Ground-state bootstrap of three planar rotors with antiferromagnetic coupling

The angles φⱼ have period 2π, and nⱼ = −i ∂/∂φⱼ has no cut-off. H = 2n₁² + 0.5n₂² + n₃² + V, with
  V = −4 cos φ₂ − 6 cos φ₃ + cos(φ₁ − φ₃) + cos(φ₂ − φ₃).
Bound the ground energy E₀ on both sides.

Bounds, including derived ones, are rounded outwards (lower ones down, upper ones up). Gaps and growth factors come from the printed numbers.

The ground state is invariant under (φ₁, φ₂, φ₃) → (−φ₁, −φ₂, −φ₃). For an angle θ, write i[H, θ] = 2κm with [θ, m] = i, and V′ = i[m, V]. The stationarity of m sin tθ is the recursion 2κt⟨m cos tθ m⟩ = ⟨V′ sin tθ⟩ − ½κt³⟨cos tθ⟩. For instance, at t = 1:
  θ = φ₁ − φ₃: κ = 3, m = (2n₁ − n₃)/3, V′ = (−6 sin φ₃ − 3 sin(φ₁ − φ₃) − sin(φ₂ − φ₃))/3
    ⟨m cos θ m⟩ = (−3 + 6⟨cos φ₁⟩ − 9⟨cos(φ₁ − φ₃)⟩ − ⟨cos(φ₁ − φ₂)⟩ − 6⟨cos(φ₁ − 2φ₃)⟩ + 3⟨cos(2φ₁ − 2φ₃)⟩ + ⟨cos(φ₁ + φ₂ − 2φ₃)⟩)/36
  θ = φ₂: κ = 0.5, m = n₂, V′ = 4 sin φ₂ − sin(φ₂ − φ₃)
    ⟨m cos θ m⟩ = 2 − 0.25⟨cos φ₂⟩ − 0.5⟨cos φ₃⟩ − 2⟨cos 2φ₂⟩ + 0.5⟨cos(2φ₂ − φ₃)⟩
  θ = φ₂ − φ₃: κ = 1.5, m = (n₂ − 2n₃)/3, V′ = (4 sin φ₂ − 12 sin φ₃ − 2 sin(φ₁ − φ₃) − 3 sin(φ₂ − φ₃))/3
    ⟨m cos θ m⟩ = (−6 + 24⟨cos φ₂⟩ + 8⟨cos φ₃⟩ − 4⟨cos(φ₁ − φ₂)⟩ − 9⟨cos(φ₂ − φ₃)⟩ − 8⟨cos(2φ₂ − φ₃)⟩ − 24⟨cos(φ₂ − 2φ₃)⟩ + 4⟨cos(φ₁ + φ₂ − 2φ₃)⟩ + 6⟨cos(2φ₂ − 2φ₃)⟩)/36

For a real periodic F, H is the local energy ε = (H exp F)/exp F plus a positive form in the operators ∂ⱼ − ∂ⱼF. Take
  F = 1.8 cos φ₂ + 1.5 cos φ₃ − 0.2 cos(φ₁ − φ₃) − 0.2 cos(φ₂ − φ₃)
  ∂₁F = 0.2 sin(φ₁ − φ₃)
  ∂₂F = −1.8 sin φ₂ + 0.2 sin(φ₂ − φ₃)
  ∂₃F = −1.5 sin φ₃ − 0.2 sin(φ₁ − φ₃) − 0.2 sin(φ₂ − φ₃)
  ε = −2.025 + 0.3 cos φ₁ − 2.8 cos φ₂ − 4.32 cos φ₃ + 0.4 cos(φ₁ − φ₃) − 0.04 cos(φ₁ − φ₂) + 0.81 cos 2φ₂ + 0.7 cos(φ₂ − φ₃) + 1.125 cos 2φ₃ − 0.3 cos(φ₁ − 2φ₃) − 0.18 cos(2φ₂ − φ₃) − 0.3 cos(φ₂ − 2φ₃) + 0.06 cos(2φ₁ − 2φ₃) + 0.04 cos(φ₁ + φ₂ − 2φ₃) + 0.03 cos(2φ₂ − 2φ₃)
A sum of squares proves ε ≥ −7.41, so E₀ ≥ −7.41.

At level L, an operator O combines products of up to L of V's exponentials, and of up to L − 1 with one nⱼ. Every state has ⟨O†O⟩ ≥ 0, and the ground state is stationary and has ⟨O†[H, O]⟩ ≥ 0 too. The least and greatest ⟨H⟩ that they allow bound E₀, by exactly checked semidefinite duals. The gap is from the lower bound to the best trial energy, relative to the zero-point energy, E₀ − min V ≈ 3.17.

L | operators | lower, from ⟨O†O⟩ alone | lower | upper | gap | seconds
1 | 12 | −7.14 | −7.04 | none | 0.066 | 0.09
2 | 62 | −6.848 | −6.8339 | −5.89 | 9.5×10⁻⁴ | 5

Trial states give E₀ ≤ −6.795 (a product state) and E₀ ≤ −6.8309 (all |nⱼ| ≤ 9). The bootstrap's upper bound can't pass about −6.63, the ground energy with n shifted by (0.5, 0.5, 0.5), whose commutators are the same. With constraints left out at level 2:

restriction | lower | distance from the best trial energy grows by
only multiples of one term's angle | −6.8375 | ×2.2
⟨O†[H, O]⟩ ≥ 0 only at level 1, stationarity kept | −6.846 | ×5.0
no product of two exponentials | −6.856 | ×8.4
no new operator uses φ₁ − φ₃ | −6.887 | ×19
no new operator uses φ₃ | −6.846 | ×5.0

The constraints bound other means too. The last two columns are uncertified.

mean of | certified at level 2, with ⟨H⟩ ≤ the trial energy | an optimum of ⟨O†O⟩ ≥ 0 at level 1 | product state
cos(φ₁ − φ₃) | [−0.390, −0.339] | −0.49 | −0.31
cos(φ₂ − φ₃) | [0.6987, 0.7011] | 0.70 | 0.73
cos φ₂ | [0.8552, 0.8573] | 0.86 | 0.86
cos φ₃ | [0.8429, 0.8451] | 0.84 | 0.85
n₁² | [0.068, 0.093] | 0.084 | 0.073
n₁n₂ | [0.0008, 0.0047] | 0.0022 | 0 within 10⁻⁴
n₃² | [0.7548, 0.7639] | 0.63 | 0.76

The mean of cos(φ₂ − φ₃) is provably positive, so that term is frustrated. O = −sin φ₂ + 0.1 sin φ₃ has zero mean, ⟨O[H, O]⟩ ≤ 0.394 and ⟨O²⟩ ≥ 0.236, so E₁ − E₀ ≤ 1.670 (diagonalization gives 1.589). The harmonic approximation min V + ½Σω, with min V ≈ −10 and ω ≈ 1.59, 1.85, 3.62, gives −6.47, which is provably too high.